Testing whether energies add for a quadratic-plus-quartic potential on the line

(a) A particle on the line has H = −d²/dx² + V with V = x⁴/4 − x²/2 (ħ²/2m = 1). E₀ is its lowest energy among odd states. Writing ψ = xf(|x|) makes f a radial function in 3 dimensions, with ∇²f = f″ + 2f′/x and weight x². Below, x stands for |x|. Let e₁ and e₂ be the corresponding energies with V replaced by V₁ = x⁴/8 − x²/2 and by V₂ = x⁴/8. Prove or refute the claim E₀ ≥ e₁ + e₂.
(b) As in (a), with V = x⁴/4 − 2x² and V₁ = x⁴/8 − 2x².

Bounds are rounded outwards (lower ones down, upper ones up). Percentages and bounds on e₁ + e₂ come from the rounded numbers as printed.

(a) Adding the two Hamiltonians counts the kinetic energy twice, so the claim is not automatic. For real W(x), integrating ‖f′ + Wf‖² by parts gives H = A†A + U, with A = d/dx + W and U = V + div W − W², where div W = W′ + 2W/x (it is enough to treat f that vanish near x = 0). As A†A ≥ 0, H ≥ inf U, and a number lies under U if the difference can be written with no negative term.

For V₁. With W = bx² + a, U = (1/8 − b²)x⁴ − (2ab + 1/2)x² + 4bx − a² + 2a/x, and inf U is largest near a = 0.0919 and b = 0.300. For W = 3x²/10 + 1/10,
  div W = 6x/5 + 1/(5x) and W² = 9x⁴/100 + 3x²/50 + 1/100
  U = 7x⁴/200 − 14x²/25 + 6x/5 − 1/100 + 1/(5x)
  x(U − 79/100) = 7x⁵/200 − 14x³/25 + 6x²/5 − 4x/5 + 1/5 = (x − 2)²[(9/80)(x − 2/3)² + 7x³/200 + x²/40] + x⁴/400 ≥ 0
so e₁ ≥ 79/100 = 0.79.

For V₂. With W = ax, U = x⁴/8 − a²x² + 3a, and inf U is largest near a = 0.721. For W = 2x/3,
  div W = 2 and W² = 4x²/9
  U = x⁴/8 − 4x²/9 + 2
  U − 8/5 = x⁴/8 − 4x²/9 + 2/5 = (1/8)(x² − 16/9)² + 2/405 ≥ 0
so e₂ ≥ 8/5 = 1.6.

For V. The state f = e^(−ax²/2) has ⟨xⁿ⁺²⟩/⟨xⁿ⟩ = (n + 3)/(2a), and kinetic energy 3a/2. So ⟨H⟩ = 3a/2 + 15/(16a²) − 3/(4a), which has a minimum near a = 0.924, and a = 1 gives E₀ ≤ 3/2 + 15/16 − 3/4 = 27/16 < 1.69.

So E₀ ≤ 1.69 < 2.39 ≤ e₁ + e₂, and the claim is false. Numerically (uncertified) e₁ ≈ 0.857, e₂ ≈ 1.900 and E₀ ≈ 1.613, so the sum is off by 62% of the height above the bottom of the well (1.86).

(b) For V₁. Take f = φ = x⁶ e^(−x²/2), so that f′/φ = 6/x − x. Averaging over the normalized φ², ⟨xⁿ⁺²⟩/⟨xⁿ⟩ = (n + 15)/2, so ⟨1/x²⟩ = 2/13, ⟨x²⟩ = 15/2 and ⟨x⁴⟩ = 255/4. Then
  kinetic = ⟨x² − 12 + 36/x²⟩ = 15/2 − 12 + 72/13 = 27/26
  potential = ⟨x⁴/8 − 2x²⟩ = 255/32 − 15 = −225/32
and e₁ ≤ 27/26 − 225/32 = −2493/416 < −5.99.

For V₂. The state f = e^(−ax²/2) has ⟨xⁿ⁺²⟩/⟨xⁿ⟩ = (n + 3)/(2a), and kinetic energy 3a/2. So ⟨H⟩ = 3a/2 + 15/(32a²), which has a minimum near a = 0.855, and a = 4/5 gives e₂ ≤ 6/5 + 375/512 = 4947/2560 < 1.94.

For V. With W = ax², U = (1/4 − a²)x⁴ − 2x² + 4ax, and inf U is largest near a = 0.216. For W = x²/4,
  div W = x and W² = x⁴/16
  U = 3x⁴/16 − 2x² + x
  U + 27/8 = 3x⁴/16 − 2x² + x + 27/8 = (x − 7/3)²(3x²/16 + 7x/8 + 1/16) + (x − 125/72)² + 107/5184 ≥ 0
so E₀ ≥ −27/8 > −3.38.

So e₁ + e₂ ≤ −4.05 < −3.38 ≤ E₀, and the claim is true here. Numerically (uncertified) e₁ ≈ −6.067, e₂ ≈ 1.900 and E₀ ≈ −2.103, so the sum is off by 109% of the height above the bottom of the well (1.90).